Ground-state phase diagram of the Ising model on the chain

The infinite chain has a site at every integer x, and R is the distance between two sites. Each site has a spin σ = ±1, and H = Σ J σᵢσⱼ − Σ h σᵢ, counting each pair once, with couplings labelled by symmetry class.

class | R² | example | pairs per site
1 | 1 | 0 to 1 | 1
2 | 4 | 0 to 2 | 1
3 | 9 | 0 to 3 | 1

Bound the ground-state energy per site, E₀, for all real J₁, J₂, J₃ and h.

With spatial averages M = ⟨σ⟩ and C = ⟨σᵢσⱼ⟩, the energy per site is E = −hM + J₁C₁ + J₂C₂ + J₃C₃. An inequality that holds in every state of a small cluster can be averaged over all the cluster's symmetry images. That makes it a linear constraint on these moments in any configuration, periodic or not. Below, a, b, c, … are the values on a cluster's sites, in order, and brackets give the classes of their pairs. A star marks the image under reversal of all spins.

On the pair a at 0, b at 3 [in class 3], L₁ = ⟨(1−a)(1−b)⟩ = 1 − 2M + C₃ ≥ 0.
On the pair 0, 2 [in class 2], L₂ = ⟨(1−a)(1−b)⟩ = 1 − 2M + C₂ ≥ 0.
On the pair 0, 1 [in class 1], L₃ = ⟨(1−a)(1−b)⟩ = 1 − 2M + C₁ ≥ 0.
On the straight row a at 0, b at 1, c at 2 [ab, bc in class 1; ac in 2], ⟨(a−b+c)²⟩ = 3 − 4C₁ + 2C₂ ≥ 1, as the sum is odd, so L₄ = 1 − 2C₁ + C₂ ≥ 0.
On the straight row 0, 1, 3 [ab in 1; bc in 2; ac in 3], (a−b+c)² ≥ 1 gives L₅ = 1 − C₁ − C₂ + C₃ ≥ 0.
On the sites of L₅, (b+c−a)² ≥ 1 gives L₆ = 1 − C₁ + C₂ − C₃ ≥ 0.
On the sites of L₅, (a+b−c)² ≥ 1 gives L₇ = 1 + C₁ − C₂ − C₃ ≥ 0.
On the sites of L₅, (a+b+c)² ≥ 1 gives L₈ = 1 + C₁ + C₂ + C₃ ≥ 0.
On the sites of L₄, (a+b+c)² ≥ 1 gives L₉ = 1 + 2C₁ + C₂ ≥ 0.
On the straight row a at −1, b at 0, c at 1, d at 2 [ab, bc, cd in 1; ac, bd in 2; ad in 3], ⟨(a+b+c+d−1)²⟩ = 5 − 8M + 6C₁ + 4C₂ + 2C₃ ≥ 1, so L₁₀ = 2 − 4M + 3C₁ + 2C₂ + C₃ ≥ 0.

These and their starred images enclose a polytope with 11 vertices, listed here up to reversal. As E is linear, its least value at a vertex bounds E₀ from below.

vertex | k with Lₖ = 0 | M | C₁ | C₂ | C₃ | E
I | 1, 2, 3, 4, 5, 6, 7 | 1 | 1 | 1 | 1 | J₁ + J₂ + J₃ − h
II | 1, 1*, 3, 3*, 5, 7, 8, 9, 10, 10* | 0 | −1 | 1 | −1 | J₂ − J₁ − J₃
III | 2, 3, 6, 7, 9, 10 | 1/3 | −1/3 | −1/3 | 1 | (3J₃ − J₁ − J₂ − h)/3
IV | 1, 2, 3, 10 | 1/2 | 0 | 0 | 0 | −h/2
V | 2, 2*, 4, 6, 8, 9, 10, 10* | 0 | 0 | −1 | 0 | −J₂
VI | 1, 2, 4, 8, 10 | 1/5 | 1/5 | −3/5 | −3/5 | (J₁ − 3J₂ − 3J₃ − h)/5
VII | 1, 1*, 4, 5, 8 | 0 | 1/3 | −1/3 | −1 | (J₁ − J₂ − 3J₃)/3

Periodic structures realize these:
I: σ = +1 everywhere.
II: σ = −1 only where x ≡ 0 mod 2 (2-site cell).
III: σ = −1 only where x ≡ 0 mod 3 (3-site cell).
IV: σ = −1 only where x ≡ 0 mod 4 (4-site cell).
V: σ = −1 only where x ≡ 0, 1 mod 4 (4-site cell).
VI: σ = −1 only where x ≡ 0, 1 mod 5 (5-site cell).
VII: σ = −1 only where x ≡ 0, 1, 2 mod 6 (6-site cell).

As all 11 are realized, the bound is always exact. A realized vertex is a ground state wherever no adjacent vertex (in brackets) is lower, for example:
V: J₁ + 2J₂ + J₃ ≥ h (I), J₁ + 2J₂ + J₃ + h ≥ 0 (I*), 2J₂ ≥ J₁ + J₃ (II), 2J₂ + 3J₃ ≥ J₁ + h (III), 2J₂ + 3J₃ + h ≥ J₁ (III*), J₁ + 2J₂ ≥ 3J₃ + h (VI), J₁ + 2J₂ + h ≥ 3J₃ (VI*).
VI: J₁ + 2J₂ + 2J₃ ≥ h (I), 8J₂ + h ≥ 6J₁ + 2J₃ (II), 6J₂ + 6J₃ ≥ 2J₁ + 3h (IV), 3J₃ + h ≥ J₁ + 2J₂ (V), 2J₁ + 4J₂ + 3h ≥ 6J₃ (VII).
VII: 2J₁ + 4J₂ + 6J₃ ≥ 3h (I), 2J₁ + 4J₂ + 6J₃ + 3h ≥ 0 (I*), J₂ ≥ J₁ (II), 6J₃ ≥ 2J₁ + 4J₂ + 3h (VI), 6J₃ + 3h ≥ 2J₁ + 4J₂ (VI*).

The last table starts from the box in which each moment has its own range, and admits the Lₖ by cluster size. It counts the region's vertices and those that a structure realizes. The searches whose results were kept took under 0.01 s, with candidate clusters and inequalities already listed.

inequalities | vertices | realized | relative volume
none | 16 | 2 | 12.3
up to 2 sites | 9 | 3 | 3.07
up to 3 sites | 11 | 9 | 1.05
up to 4 sites | 11 | 11 | 1.00